He⁺ in a spherical cavity: local-energy bounds

In atomic units, H = −½∇² − 2/r acts in the 3D continuum region r < 3, with ψ = 0 at r = 3. Bound E, the second level with ℓ = 3, from both sides. Levels are counted within that sector.

Bounds, including intermediate ones, are rounded outwards (lower ones down, upper ones up). Gaps and shortfalls come from the printed numbers.

Removing the wall at r = 3 lowers every level, to the Coulomb level n = 3 + 2 = 5, so E ≥ −2²/(2·5²) = −0.08000. A share 0.14 of the kinetic energy holds −2/r above its level n = 4, −0.125/0.14. The other 0.86 sees the empty cavity, whose second level exceeds 6.028, so E ≥ 0.86·6.028 − 0.125/0.14 ≥ 4.291. The tangent 2/r ≤ (13/8)/r² + 8/13 turns the empty cavity's Bessel order 7/2 into 3. That function's second positive zero exceeds 9.761, so E ≥ 9.761²/18 − 8/13 ≥ 4.677.

Put r = 3x and write the radial function as r³ f(x). On 0 < x < 1,
  Hf = [−x f″ − 8f′ − 12f]/(18x).
The boundary condition is f(1) = 0. Any such f with one simple node and a bounded local energy e = Hf/f is the second eigenfunction of H − e, with eigenvalue 0, so E lies between the extremes of e. The node is put at x = 2/3. For e to stay finite, f needs f′(0) = −(3/2)f(0) (the cusp), f″(1) = −8f′(1) and f″(2/3) = −12f′(2/3).

Degree 5 allows:
  f = (1 − x)(2 − 3x)(10 + 10x − 40x² + 21x³) = 20 − 30x − 100x² + 272x³ − 225x⁴ + 63x⁵,
  f′ = −30 − 200x + 816x² − 900x³ + 315x⁴,
  f″ = −200 + 1632x − 2700x² + 1260x³,
  18x·Hf = 2160x − 6960x² + 6636x³ − 1080x⁴ − 756x⁵,
  e = (180 − 130x − 42x²)/(30 + 30x − 120x² + 63x³).
Expand both polynomials in x^j(1 − x)^(3 − j):
j | numerator | denominator | ratio
0 | 180 | 30 | 6.00
1 | 410 | 120 | 3.42
2 | 238 | 30 | 7.93
3 | 8 | 3 | 2.67
The denominators are positive, so f has no other zero and e is a weighted mean of the ratios. Rows 3 and 2, rounded outwards, prove 2.66 ≤ E ≤ 7.94. Subdivision sharpens that to 2.66 ≤ E ≤ 6.00, with e least at x = 1.

Degree 7 does better:
  f = (1 − x)(2 − 3x)(18 + 18x − 49x² − 33x³ + 75x⁴ − 27x⁵) = 36 − 54x − 134x² + 233x³ + 168x⁴ − 528x⁵ + 360x⁶ − 81x⁷,
  f′ = −54 − 268x + 699x² + 672x³ − 2640x⁴ + 2160x⁵ − 567x⁶,
  f″ = −268 + 1398x + 2016x² − 10560x³ + 10800x⁴ − 3402x⁵,
  18x·Hf = 3060x − 5382x² − 10188x³ + 29664x⁴ − 21744x⁵ + 3618x⁶ + 972x⁷,
  e = (85 + 63x − 253x² + 97x³ + 18x⁴)/(18 + 18x − 49x² − 33x³ + 75x⁴ − 27x⁵).
Expand both polynomials in x^j(1 − x)^(5 − j):
j | numerator | denominator | ratio
0 | 85 | 18 | 4.72
1 | 488 | 108 | 4.52
2 | 849 | 203 | 4.18
3 | 566 | 108 | 5.24
4 | 130 | 24 | 5.42
5 | 10 | 2 | 5.00
Rows 2 and 4 prove 4.18 ≤ E ≤ 5.42. Subdivision sharpens that to 4.50 ≤ E ≤ 5.20, with e least near x = 0.31.

The next level in the sector is Δ ≈ 4.23 higher. Polynomials that share a numerical solution's node, near x = 0.6545, are fitted to flatten e about its energy. Checked exactly, they give:
degree | lower | upper | gap/Δ | seconds
7 | 4.63 | 4.90 | 0.064 | 0.01
9 | 4.766 | 4.783 | 0.0040 | 0.02
11 | 4.77296 | 4.77361 | 1.5e-4 | 0.03
13 | 4.773253 | 4.773272 | 4.5e-6 | 0.04
16 | 4.773262687 | 4.773262716 | 6.9e-9 | 0.06

At E ≈ 4.7733 the eigenfunction's series begins 1 − 1.5x − 3.77x² + 5.81x³ + 5.78x⁴ − 9.47x⁵, and f/36 begins 1 − 1.5x − 3.72x² + 6.47x³ + 4.67x⁴ − 14.7x⁵. The printed f of degree 7 has ⟨r⟩ ≈ 1.780, against 1.785 for the eigenfunction (both uncertified). Its bounds are 0.17 Δ apart, while its mean energy is only 6.9e-4 Δ below E (from unrounded values). With the node held at 2/3, the fit of degree 16 gives only 4.50 ≤ E ≤ 5.22, a gap of 0.17 Δ. The comparison bounds fall short of the best upper bound by 1.1 Δ (free atom), 0.11 Δ (shared kinetic energy) and 0.023 Δ (inverse-square tangent).

Local-energy bounds on the same level as the outer wall moves:
outer wall's r | lower | upper
2.1 | 10.5169 | 10.5170
2.7 | 6.0497 | 6.0498
3 | 4.7732 | 4.7733
3.9 | 2.5977 | 2.5978